A strict-correlation bound on the ground state of three electrons hopping on 12 sites in a row

A finite lattice model has three spin-polarized electrons, at most one per site. The sites are at A 0, B 1, C 2, D 3, E 4, F 5, G 6, H 7, J 8, K 9, L 10, M 11. The Coulomb pair energy 60/r is rounded to w = 60, 30, 20, 15, 12, 10, 9, 8, 7, 6, 5 at distances r = 1, 2, 3, 4, 5, 6, 7, 8, 9, 10, 11. With n_i counting the particles on site i, the Hamiltonian is Ĥ = T + W, where W is the total repulsion and T hops with amplitude −t = −5 along the bonds AB, BC, CD, DE, EF, FG, GH, HJ, JK, KL, LM. E₀ is its lowest eigenvalue.

Bounds are rounded outwards (lower ones down, upper ones up). Gaps come from the printed numbers.

The pair energies are
   B  C  D  E  F  G  H  J  K  L  M
A 60 30 20 15 12 10  9  8  7  6  5
B    60 30 20 15 12 10  9  8  7  6
C       60 30 20 15 12 10  9  8  7
D          60 30 20 15 12 10  9  8
E             60 30 20 15 12 10  9
F                60 30 20 15 12 10
G                   60 30 20 15 12
H                      60 30 20 15
J                         60 30 20
K                            60 30
L                               60

Upper bounds. Without hopping, a best configuration (list of occupied sites) is AFM, with repulsion 12 + 5 + 10 = 27, so E₀ ≤ 27. A trial vector from diagonalizing 220 states gives E₀ ≤ 10.323, with ⟨n⟩ = A 0.53, B 0.39, C 0.07, D 0.02, E 0.13, F 0.36, G 0.36, H 0.13, J 0.02, K 0.07, L 0.39, M 0.53. Gaps are relative to the 16.677 that hopping gains.

Lower bounds. For any potential u, Ĥ = (T + Σ u_i n_i) + (W − Σ u_i n_i). The first part describes free fermions, and is at least the sum of its lowest filled levels, which are rounded down here. The second is classical, and is at least its minimum over the 220 configurations.
1. Take u = 0. The filled levels sum to −9.710 − 8.855 − 7.486 = −26.051. The classical minimum is 27, at AFM (tied with AGM). So E₀ ≥ 0.949 (gap 56%).
2. Take the mean field of the trial occupations, Σ_{j≠i} w_ij ⟨n_j⟩, rounded and shifted: u = (0, 14, 23, 20, 21, 16, 16, 21, 20, 23, 14, 0). The filled levels sum to −1.708 − 1.708 + 8.466 = 5.050. The classical minimum is 40 − 58 = −18, at BEK (tied with CFK, CGK and CHL). So E₀ ≥ −12.950 (gap 140%).
3. Maximize over u, which is Kohn–Sham theory with the strictly correlated functional, and round: u = (0, 4, 7, 10, 7, 6, 6, 7, 10, 7, 4, 0). The filled levels sum to −4.415 − 4.390 − 2.476 = −11.281. The classical minimum is 40 − 20 = 20, at ADJ (tied with 11 others). So E₀ ≥ 8.719 (gap 9.6%).

Before u is rounded, mixtures of the free ground states and of the classical minima share one density, A 0.50, B 0.38, C 0.11, D 0.05, E 0.15, F 0.30, G 0.30, H 0.15, J 0.05, K 0.11, L 0.38, M 0.50 (uncertified; rounding makes them total 2.98). The determinant of the filled levels is itself a trial state, with energy at most 11.7. The gap of 1.604 has two sources: the trial vector lies 0.431 above step 3's sum of levels and 1.173 above its classical minimum. Eight of the vector's likeliest configurations are
configuration | repulsion W | Σu | W − Σu above its minimum | probability
AFM | 12 + 5 + 10 = 27 | 6 | 1 | 0.099
AGM | 10 + 5 + 12 = 27 | 6 | 1 | 0.099
AFL | 12 + 6 + 12 = 30 | 10 | 0 | 0.083
BGM | 12 + 6 + 12 = 30 | 10 | 0 | 0.083
AGL | 10 + 6 + 15 = 31 | 10 | 1 | 0.068
BFM | 15 + 6 + 10 = 31 | 10 | 1 | 0.068
BFL | 15 + 7 + 12 = 34 | 14 | 0 | 0.056
BGL | 12 + 7 + 15 = 34 | 14 | 0 | 0.056

Changing the hopping, with u optimized anew and each gap relative to that hopping's gain:
t | E₀ ≥, with u = 0 | E₀ ≥, best u | E₀ ≤ | gap
1 | 21.7 | 24.922 | 25.132 | 11%
3 | 11.3 | 17.60 | 18.50 | 11%
5 | 0.9 | 8.719 | 10.323 | 9.6%
10 | −25.1 | −15.30 | −12.43 | 7.3%
30 | −129.3 | −117.20 | −111.72 | 4.0%
100 | −494.0 | −480.62 | −473.00 | 1.5%